The three lowest S° levels of three bosons on a centre of charge 4, by Lehmann's method

Three identical spinless bosons of unit mass and charge −1 move around a fixed charge Z = 4. In the continuum and in atomic units, H = Σᵢ(pᵢ²/2 − 4/rᵢ) + Σᵢ<ⱼ 1/rᵢⱼ. The sector S° has L = 0 and odd parity, with multiplets at E₁ ≤ E₂ ≤ …. Enclose E₁, E₂ and E₃.

Bounds and ranges are rounded outwards (lower ends down, upper ends up), with c and η rounded up. Gaps and the last table's ranges come from the printed numbers.

For a large nuclear charge Z, first-order perturbation theory gives:
order as Z → ∞ | configuration | energy | at Z = 4
1 | 94.5% 2p3p4p and 5.5% 2p3d4d | −(61/288)Z² + 0.1716Z | −2.70
2 | 94.5% 2p3d4d and 5.5% 2p3p4p | −(61/288)Z² + 0.1996Z | −2.59
3 | 96.5% 2p3p5p and 3.5% 2p3d5d | −(361/1800)Z² + 0.1447Z | −2.63
4 | 96.5% 2p3d5d and 3.5% 2p3p5p | −(361/1800)Z² + 0.1649Z | −2.55
At Z = 4 these estimates are out of order, so the labels needn't carry over. In a separate CI at Z = 4, the l occupations of E₂, E₃ and E₄ don't match the leading configuration in that place.

Lehmann's method needs a proved count of the S° levels below some ρ. Bazley's inequality 1/r₁₂ ≥ P(P r₁₂ P)⁻¹P gives solvable Hamiltonians below H, where P projects on pairs from a set of hydrogenic and compact Slater-type orbitals. All omitted orbitals of each l are lowered to the first of them (marked ≥) and feel no repulsion, so the lowest state that uses one is infinitely degenerate, and caps every bound.
orbitals | states | cap (core + omitted orbitals) | E₁ ≥ | E₂ ≥ | E₃ ≥ | E₄ ≥
no repulsion | – | – | −3.3889 | −3.3889 | −3.2089 | −3.2089
2p–5p, 3d–5d | 16 | 2p + ≥4f, ≥4f at −3.0000 | −3.0000 | −3.0000 | −3.0000 | −3.0000
2p–7p, 3d–6d, 4f | 62 | Pᵉ + ≥8p at −2.7164 | −2.7816 | −2.7164 | −2.7164 | −2.7164
2p–9p, 3d–8d, 4f | 191 | Pᵉ + ≥10p at −2.6709 | −2.7810 | −2.7092 | −2.6983 | −2.6709
2p–10p, 3d–8d, 4f + 2 compact | 285 | Pᵉ + ≥11p at −2.6550 | −2.7784 | −2.7084 | −2.6962 | −2.6601
2p–10p, 3d–8d, 4f + 9 compact | 624 | Pᵉ + ≥11p at −2.6507 | −2.7727 | −2.7000 | −2.6905 | −2.6553
2p–10p, 3d–8d, 4f–5f + 25 compact | 2116 | Pᵉ + ≥11p at −2.6503 | −2.7720 | −2.6973 | −2.6891 | −2.6548

From above, 500 Gaussians exp(−Σ aᵢⱼ rᵢ·rⱼ) times u·(v × w), with u, v and w linear in the rᵢ, projected on S°, give E₁ ≤ −2.7718480, E₂ ≤ −2.6969282 and E₃ ≤ −2.6888188. E₁ and E₂ are at least 0.074 apart; E₂ and E₃ are at least 0.0078 apart; E₃ and E₄ are at least 0.034 apart. So exactly three levels lie below ρ = −2.6548.

If (H − x)(H − ρ)/(H + c) is negative on a j-dimensional trial space, with H + c > 0, at least j levels lie between x and ρ. For normalized Ritz vectors ψᵢ with values Uᵢ, the inverse is needed only on Rᵢ = (H − Uᵢ)ψᵢ, and only from above (Goerisch). Split H into kinetic and potential energy, T + V. In this sector H ≥ −2.772, so a dilation gives 0.83T + V ≥ −2.772/0.83. Hence H + c ≥ 0.17(T + 0.4) for c = 3.408 ≥ 0.17 × 0.4 + 2.772/0.83. Heat kernels then give a matrix η ≥ ⟨Rᵢ,(T + 0.4)⁻¹Rⱼ⟩. As (ρ + c)/0.17 ≤ 4.44, level i loses about 4.44ηᵢᵢ/(ρ − Uᵢ) while that is well below the spacings. Otherwise a higher vector's loss can drag down the levels beneath it. The proved bounds solve the whole 3×3 problem, in ball arithmetic.
20 Gaussians (1.5 s):
  U₁ = −2.7692, ‖R₁‖² = 0.0834, η₁₁ = 0.00147, proved E₁ ≥ −2.921
  U₂ = −2.6927, ‖R₂‖² = 0.0951, η₂₂ = 0.00224, proved E₂ ≥ −2.874
  U₃ = −2.6846, ‖R₃‖² = 0.0930, η₃₃ = 0.00222, proved E₃ ≥ −2.820
60 Gaussians (4.2 s):
  U₁ = −2.77161, ‖R₁‖² = 0.0123, η₁₁ = 1.81×10⁻⁴, proved E₁ ≥ −2.77886
  U₂ = −2.6964, ‖R₂‖² = 0.0252, η₂₂ = 3.39×10⁻⁴, proved E₂ ≥ −2.7371
  U₃ = −2.6883, ‖R₃‖² = 0.0183, η₃₃ = 2.99×10⁻⁴, proved E₃ ≥ −2.7186
200 Gaussians (21 s):
  U₁ = −2.771843, ‖R₁‖² = 6.48×10⁻⁴, loss ≈ 4.44 × 4.84×10⁻⁶/0.117 = 1.8×10⁻⁴, proved E₁ ≥ −2.772027
  U₂ = −2.69691, ‖R₂‖² = 0.00157, loss ≈ 4.44 × 1.18×10⁻⁵/0.0421 = 0.0012, proved E₂ ≥ −2.69816
  U₃ = −2.68880, ‖R₃‖² = 0.00204, loss ≈ 4.44 × 1.03×10⁻⁵/0.0340 = 0.0013, proved E₃ ≥ −2.69013
500 Gaussians (140 s):
  U₁ = −2.7718480, ‖R₁‖² = 1.78×10⁻⁴, loss ≈ 4.44 × 2.82×10⁻⁷/0.117 = 1.1×10⁻⁵, proved E₁ ≥ −2.7718587
  U₂ = −2.6969282, ‖R₂‖² = 2.09×10⁻⁴, loss ≈ 4.44 × 6.06×10⁻⁷/0.0421 = 6.4×10⁻⁵, proved E₂ ≥ −2.6969920
  U₃ = −2.6888188, ‖R₃‖² = 2.05×10⁻⁴, loss ≈ 4.44 × 5.39×10⁻⁷/0.0340 = 7.0×10⁻⁵, proved E₃ ≥ −2.6888890

Lower bounds with 500 Gaussians, and gaps relative to binding energies of about 0.188, 0.113 and 0.105:
method | E₁ | E₂ | E₃
comparison Hamiltonian | −2.7720 (0.081%) | −2.6973 (0.33%) | −2.6891 (0.27%)
Lehmann without the weight 1/(H + c) | −2.77338 (0.81%) | −2.70191 (4.4%) | −2.69484 (5.7%)
one vector, ρ = the next comparison level | −2.7718638 (0.0084%) | −2.697255 (0.29%) | −2.6888891 (0.067%)
one vector, ρ = the bound just proved for the level above | −2.7718638 (0.0084%) | −2.697246 (0.28%) | −2.6888891 (0.067%)
all three vectors together | −2.7718587 (0.0057%) | −2.6969920 (0.056%) | −2.6888890 (0.067%)
For E₁, moving ρ from −2.6973 to −2.6548 by including the higher vectors narrows the gap by a factor of 1.5.

Only a core of unnatural parity couples with a free boson to S°. The S° continuum starts at the lowest Pᵉ level of two bosons, which a separate calculation puts in [−2.583995, −2.583994]. The best enclosures follow, with each binding energy also written as 2/ν². The last two columns are the trial states', and uncertified.
i | Eᵢ | Eᵢ − E₁ | binding | ν | ⟨Σrᵢ⟩ | repulsion
1 | [−2.7718587, −2.7718480] | 0 | [0.187853, 0.187865] | [3.26281, 3.26292] | 12.9 | 0.5446
2 | [−2.6969920, −2.6969282] | [0.074856, 0.074931] | [0.112933, 0.112998] | [4.2070, 4.2083] | 14.9 | 0.5371
3 | [−2.6888890, −2.6888188] | [0.082959, 0.083040] | [0.104823, 0.104895] | [4.3665, 4.3681] | 16.9 | 0.4991